A sum of squares for spinless fermions on a graph of six sites and ten bonds

The c are fermion operators, and n = c†c. There are N particles. Enclose the lowest eigenvalue E₀ of
  H = 4n₁n₂ − 2n₁n₃ − 2n₁n₄ + 4n₂n₅ + 4n₂n₆ − 2n₃n₄ − 2n₃n₅ − 2n₃n₆ − 2n₄n₅ − 2n₄n₆ + (2c†₁c₂ + 2c†₁c₃ + 2c†₁c₄ + 2c†₂c₅ + 2c†₂c₆ − c†₃c₄ + 2c†₃c₅ + 2c†₃c₆ + 2c†₄c₅ + 2c†₄c₆ + h.c.); N = 4

Bounds are rounded outwards (lower ones down, upper ones up). Unless stated otherwise, percentages come from the rounded numbers as printed.

The aim is to write the energy as a constant plus squares A†A, whose means cannot be negative. H is unchanged by complex conjugation and the site permutations (1 5 6), (1 5) and (3 4). Average the ground state over the group that these generate, and write ≃ between operators that then have equal means. Then H ≃ 12c†₁c₂ + 24c†₁c₃ − 2c†₃c₄ + 12n₁n₂ − 12n₁n₃ − 2n₃n₄. Take
  A₁ = 3c₁ + 6c₂ + 4c₃ + 3c₅ + 2c₆ − 4n₅c₃ + 7n₆c₂
    A₁†A₁ = 9n₁ + 36n₂ + 16n₃ + 9n₅ + 4n₆ + 133n₂n₆ − 16n₃n₅ + (18c†₁c₂ + 12c†₁c₃ + 9c†₁c₅ + 6c†₁c₆ + 24c†₂c₃ + 18c†₂c₅ + 12c†₂c₆ + 12c†₃c₅ + 8c†₃c₆ + 6c†₅c₆ − 12n₅c†₁c₃ − 24n₅c†₂c₃ − 8n₅c†₃c₆ + 21n₆c†₁c₂ + 28n₆c†₂c₃ + 21n₆c†₂c₅ − 28n₅n₆c†₂c₃ + h.c.) ≃ 22n₁ + 36n₂ + 16n₃ + 96c†₁c₂ + 64c†₁c₃ + 42c†₁c₅ + 48c†₂c₃ + 133n₁n₂ − 16n₁n₃ + 8n₁c†₂c₃ + 84n₁c†₂c₅ − 40n₁c†₃c₅ − 56n₁n₅c†₂c₃
  A₂ = 4c†₁ − 6c†₂ − 2c†₃ − 6c†₄ + 10c†₆ + 6n₅c†₂ − 9n₆c†₄
    A₂†A₂ = 192 − 16n₁ − 36n₂ − 4n₃ − 36n₄ − 36n₅ + 89n₆ + 36n₂n₅ − 189n₄n₆ + (24c†₁c₂ + 8c†₁c₃ + 24c†₁c₄ − 40c†₁c₆ − 12c†₂c₃ − 36c†₂c₄ + 60c†₂c₆ − 12c†₃c₄ + 20c†₃c₆ + 150c†₄c₆ − 24n₅c†₁c₂ + 12n₅c†₂c₃ + 36n₅c†₂c₄ − 60n₅c†₂c₆ + 36n₆c†₁c₄ − 54n₆c†₂c₄ − 18n₆c†₃c₄ + 54n₅n₆c†₂c₄ + h.c.) ≃ 192 + 37n₁ − 36n₂ − 40n₃ + 168c†₁c₂ + 404c†₁c₃ − 80c†₁c₅ − 96c†₂c₃ − 24c†₃c₄ + 36n₁n₂ − 189n₁n₃ − 12n₁c†₂c₃ − 168n₁c†₂c₅ − 36n₁c†₃c₄ + 72n₁c†₃c₅ + 108n₁n₅c†₂c₃
  A₃ = 4 − 5n₁ − 5n₃ + 6n₄ + 3c†₁c₃ − 6c†₁c₄ + 9c†₄c₁ (a G condition, as squares of one-body operators are called)
    A₃†A₃ = 16 + 66n₁ − 6n₃ + 120n₄ + 41n₁n₃ − 177n₁n₄ − 60n₃n₄ − (3c†₁c₃ − 96c†₁c₄ + 18c†₃c₄ − 18n₁c†₃c₄ + 15n₃c†₁c₄ − 18n₄c†₁c₃ + h.c.) ≃ 16 + 66n₁ + 114n₃ + 186c†₁c₃ − 36c†₃c₄ − 136n₁n₃ − 60n₃n₄ + 36n₁c†₃c₄ + 6n₃c†₁c₄
  (Σn − 4) ≃ −4 + 3n₁ + n₂ + 2n₃, whose mean is 0
Let W = 2A₁†A₁ + A₂†A₂ + A₃†A₃ − 49(Σn − 4), and compare it with the energy term by term:
operator | coefficient in W | in 30H
c†₁c₂ | 2·96 + 168 = 360 | 360
c†₁c₃ | 2·64 + 404 + 186 = 718 | 720
c†₃c₄ | −24 − 36 = −60 | −60
n₁n₂ | 2·133 + 36 = 302 | 360
n₁n₃ | 2·(−16) − 189 − 136 = −357 | −360
n₃n₄ | −60 | −60
n₁ | 2·22 + 37 + 66 − 49·3 = 0 | 0
c†₁c₅ | 2·42 − 80 = 4 | 0
n₁c†₂c₅ | 2·84 − 168 = 0 | 0
n₁c†₃c₅ | 2·(−40) + 72 = −8 | 0
n₂ | 2·36 − 36 − 49 = −13 | 0
c†₂c₃ | 2·48 − 96 = 0 | 0
n₁c†₂c₃ | 2·8 − 12 = 4 | 0
n₁n₅c†₂c₃ | 2·(−56) + 108 = −4 | 0
n₃ | 2·16 − 40 + 114 − 49·2 = 8 | 0
n₁c†₃c₄ | −36 + 36 = 0 | 0
n₃c†₁c₄ | 6 | 0
1 | 192 + 16 − 49·(−4) = 404 | 0
So 30H ≃ W − 404 + 13n₂ − 8n₃ + 2c†₁c₃ − 4c†₁c₅ + 58n₁n₂ − 3n₁n₃ − 4n₁c†₂c₃ + 8n₁c†₃c₅ − 6n₃c†₁c₄ + 4n₁n₅c†₂c₃. As ⟨W⟩ ≥ 0 and products of n's have means in [0, 1] and the other terms in [−½, ½], E₀ ≥ (−404 − 8 − 1 − 2 − 3 − 2 − 4 − 3 − 2)/30 = −143/10 = −14.3.

For an upper bound, fill the orthogonal orbitals (−1, 0, 0, 0, −1, 2), (0, 0, −1, 1, 0, 0), (1, 0, 0, 0, −1, 0) and (−2, 1, 4, 4, −2, −2). Then γᵢⱼ = ⟨c†ᵢcⱼ⟩ is the sum of vᵢvⱼ/|v|² over the orbitals v, so γ₁₁ = γ₅₅ = γ₆₆ = 34/45, γ₂₂ = 1/45, γ₃₃ = γ₄₄ = 77/90, γ₁₂ = γ₂₅ = γ₂₆ = −2/45, γ₁₃ = γ₁₄ = γ₃₅ = γ₃₆ = γ₄₅ = γ₄₆ = −8/45, γ₃₄ = −13/90. By Wick's theorem, ⟨nᵢnⱼ⟩ = γᵢᵢγⱼⱼ − γᵢⱼ², so ⟨n₁n₂⟩ = ⟨n₂n₅⟩ = ⟨n₂n₆⟩ = 2/135, ⟨n₁n₃⟩ = ⟨n₁n₄⟩ = ⟨n₃n₅⟩ = ⟨n₃n₆⟩ = ⟨n₄n₅⟩ = ⟨n₄n₆⟩ = 83/135, ⟨n₃n₄⟩ = 32/45. This gives 12·(−2/45) + 24·(−8/45) − 2·(−13/90) = −203/45 from the hopping and 12·(2/135) − 12·(83/135) − 2·(32/45) = −388/45 from the interaction. So ⟨H⟩ = −197/15 ≤ −13.1333.

Hence −14.3 ≤ E₀ ≤ −13.1333, a gap of 26% of the energy that the trial state gains by hopping (4.511). Numerically (uncertified) E₀ ≈ −13.1880, so the lower bound has 95% of the slack. Of the unrounded lower bound's slack in the ground state, in shares rounded to add up, the squares in turn hold 23%, 18%, 8%, and the leftover terms 51%.